Choosing moments to bound the energy of an acyclic C₁₂H₁₄ hydrocarbon in the Hubbard model

The molecule is C₁₂H₁₄, with the SMILES C=CC=CC(C=C)=C(C=C)C=C. Its 12 carbons, numbered in that order, have one π orbital each, and the 11 bonds are 1–2–…–7, 8–9–10, 11–12, 5–8 and 8–11. The Hamiltonian is H = −Σ tᵢⱼhᵢⱼ + U Σ nᵢ↑nᵢ↓, where hᵢⱼ = Σσ (c†ᵢσ cⱼσ + h.c.) hops along a bond. The hopping tᵢⱼ is 0.9 on 2–3, 4–5, 5–6, 8–9 and 8–11, and 1.1 on the other bonds, with U = 2.

E₀ is the lowest energy of this finite lattice model with 12 π electrons. Which of 10 families of constraints raise a lower bound on it most cheaply?

Bounds are rounded outwards (lower ones down, upper ones up). Unless stated otherwise, gaps and percentages come from the printed numbers.

The Hückel levels are ±2.151, ±1.650, ±1.357, ±1.100, ±0.872 and ±0.383, so 12 free electrons close a shell below a gap of 0.766, at a total of −15.03. With the interaction, the best determinant found, which breaks spin symmetry with |n↑ − n↓| up to 0.32, gives E₀ ≤ −9.0506, and a Lanczos vector of spin 0 over 853,776 determinants gives E₀ ≤ −10.0614. Their difference, 1.0108, serves as the correlation energy.

A ground state makes the matrix ⟨A†B⟩ positive semidefinite for A, B in any list of operators, and has ⟨A†(Σnᵢ − 12)⟩ = 0, so the least ⟨H⟩ under these conditions is a lower bound. The first list has 1, cᵢσ, nᵢ, nᵢ↑nᵢ↓, cᵢ↑cᵢ↓, the spins Sᵢ and their adjoints. Averaging over spin rotations, particle–hole conjugation and the symmetry (9↔11, 10↔12) leaves 228 unknown moments, and the bound is −15.0278, which up to rounding is no better than dropping the interaction. No state has the optimal moments found. They make atom 2 empty, single and double with probabilities p₀ = 0.000, p₁ = 1.000 and p₂ = 0.000, for which Cauchy–Schwarz limits √(⟨h₁₂⟩² + ⟨h₂₃⟩²) to √(8p₁)(√p₀ + √p₂) = 0.00, yet they have √(1.818² + 0.817²) = 1.99.

At atom 5 the equations of motion are
  [c₅↑, H] = −0.9c₄↑ − 0.9c₆↑ − 1.1c₈↑ + 2n₅↓c₅↑,
  [n₅↓c₅↑, H] = 2n₅↓c₅↑ − 0.9(n₅↓c₄↑ − S⁻₅c₄↓ + c†₄↓c₅↑c₅↓) − 0.9(n₅↓c₆↑ − S⁻₅c₆↓ + c†₆↓c₅↑c₅↓) − 1.1(n₅↓c₈↑ − S⁻₅c₈↓ + c†₈↓c₅↑c₅↓).
They suggest some of these 10 candidates, each taken together with adjoints, spin-rotated images and i ↔ j:
- Hubbard operators: nᵢ↓cᵢ↑ on the 12 atoms
- bond hops: c†ᵢσ cⱼσ′ on the 11 bonds
- bond pairs: cᵢσ cⱼσ′ on the 11 bonds
- spin-dressed electrons: Sᶻᵢcⱼ↑ + S⁻ᵢcⱼ↓ on the 11 bonds
- pair-dressed holes: c†ⱼ↓cᵢ↑cᵢ↓ on the 11 bonds
- spin-3/2 operators: S⁺ᵢcⱼ↓ on the 11 bonds
- electron triples: cᵢ↑cᵢ↓cⱼ↑ on the 11 bonds
- distant spin dressings: Sᶻᵢcₖ↑ + S⁻ᵢcₖ↓ on the 12 pairs i, k two bonds apart
- three-site operators: the spin-½ parts of c†cc, one factor per atom, on the 12 connected triples
- two-site density matrices: ρ ⪰ 0 on the 11 bonds

Each round tries every candidate left. The table gives the share of the remaining gap that it closes, and in brackets the moments that it adds. Of those that close at least 2% and a third of the round's largest share, the best per added moment is kept. A row ends when its family is kept. We stop after six rounds. Figures for sets whose bounds aren't printed use unrounded values.

candidate | round 1 | round 2 | round 3 | round 4 | round 5 | round 6
Hubbard operators | 92% (68) | 85% (59)
bond hops | 91% (222) | 83% (222) | 17% (222) | 22% (212) | 0.1% (212) | 9% (193)
bond pairs | 53% (78) | 27% (78) | 0% (78) | 0% (68) | 0% (68) | 0% (68)
spin-dressed electrons | 0% (152) | 54% (143) | 60% (219)
pair-dressed holes | 63% (134) | 30% (134) | 17% (210) | 22% (343) | 12% (343) | 17% (446)
spin-3/2 operators | 0% (95) | 9% (86) | 0% (86) | 29% (57)
electron triples | 0% (95) | 6% (86) | 0% (86) | 0% (86) | 0% (86) | 0% (86)
distant spin dressings | 0% (165) | 13% (165) | 37% (246) | 51% (389) | 31% (369)
three-site operators | 0% (826) | 14% (826) | 20% (1031) | 51% (1420) | 31% (1410) | 44% (1754)
two-site density matrices | 48% (9)

round | added | moments | largest block | seconds for the kept set | E₀ ≥ | gap/correlation energy
1 | two-site density matrices | 237 | 11 | 0.3 | −12.6281 | 254%
2 | Hubbard operators | 296 | 20 | 0.3 | −10.4453 | 38%
3 | spin-dressed electrons | 515 | 38 | 0.5 | −10.2155 | 15%
4 | spin-3/2 operators | 572 | 38 | 0.6 | −10.1715 | 11%
5 | distant spin dressings | 941 | 57 | 1.3 | −10.1370 | 7.5%
6 | pair-dressed holes | 1387 | 75 | 2.9 | −10.1244 | 6.2%

The spin-dressed electrons work together with the two-site density matrices: they raise the bound by under 0.001 in round 1, but by 1.391 in round 2. Once the Hubbard operators are in, the gain from bond hops falls from 2.143 to 0.065. Leaving one family out of the final set multiplies its gap by 1.11 (two-site density matrices), 10 (Hubbard operators), 3.3 (spin-dressed electrons), 1.00 (spin-3/2 operators), 1.54 (distant spin dressings) and 1.20 (pair-dressed holes).

Here are some uncertified moments of the optima found, beside the symmetry-averaged trial state's. Some spin correlations are left out.

moment | round 1 | round 2 | round 6 | trial state
⟨n₁↑n₁↓⟩ | 0.083 | 0.125 | 0.146 | 0.151
⟨n₂↑n₂↓⟩ | 0.083 | 0.158 | 0.166 | 0.167
⟨n₃↑n₃↓⟩ | 0.062 | 0.141 | 0.163 | 0.170
⟨n₄↑n₄↓⟩ | 0.062 | 0.146 | 0.166 | 0.171
⟨n₅↑n₅↓⟩ | 0.042 | 0.150 | 0.178 | 0.185
⟨h₁₂⟩ | 1.488 | 1.619 | 1.670 | 1.698
⟨h₂₃⟩ | 1.292 | 0.866 | 0.768 | 0.729
⟨h₃₄⟩ | 1.317 | 1.457 | 1.556 | 1.592
⟨h₄₅⟩ | 1.085 | 0.882 | 0.795 | 0.748
⟨h₅₆⟩ | 1.046 | 0.812 | 0.725 | 0.699
⟨S₁·S₂⟩ | – | – | −0.446 | −0.454
⟨S₂·S₃⟩ | – | – | −0.105 | −0.085
⟨S₃·S₄⟩ | – | – | −0.380 | −0.390
⟨S₄·S₅⟩ | – | – | −0.110 | −0.085

The mean occupations per one-electron orbital, each rounded on its own, are:

level | round 1 | round 2 | round 6 | trial state
−2.151 | 1.995 | 1.974 | 1.958 | 1.959
−1.650 | 1.988 | 1.957 | 1.943 | 1.943
−1.357 | 1.908 | 1.938 | 1.930 | 1.929
−1.100 | 2.000 | 1.910 | 1.916 | 1.918
−0.872 | 1.971 | 1.868 | 1.907 | 1.907
−0.383 | 1.891 | 1.608 | 1.826 | 1.866
0.383 | 0.109 | 0.392 | 0.174 | 0.134
0.872 | 0.029 | 0.132 | 0.093 | 0.093
1.100 | 0.000 | 0.090 | 0.084 | 0.082
1.357 | 0.092 | 0.062 | 0.070 | 0.071
1.650 | 0.012 | 0.043 | 0.057 | 0.057
2.151 | 0.005 | 0.026 | 0.042 | 0.041

With the multipliers checked in interval arithmetic, the families kept give −10.1244 ≤ E₀ ≤ −10.0614. For other values of U, here is the bracket with the first list and Hubbard operators, and the share of it that one more family closes.

U | 1 | 4 | 8 | 16
E₀ ≤ | −12.288 | −6.965 | −4.027 | −2.108
E₀ ≥ | −12.415 | −7.744 | −4.896 | −2.708
bond hops | 0% | 12% | 9% | 4%
bond pairs | 0% | 0% | 0% | 0%
spin-dressed electrons | 59% | 60% | 62% | 65%
pair-dressed holes | 18% | 10% | 6% | 2%
spin-3/2 operators | 0% | 0% | 0% | 0%
electron triples | 0% | 0% | 0% | 0%
distant spin dressings | 41% | 31% | 22% | 12%
three-site operators | 20% | 18% | 13% | 6%
two-site density matrices | 0% | 0% | 0% | 0%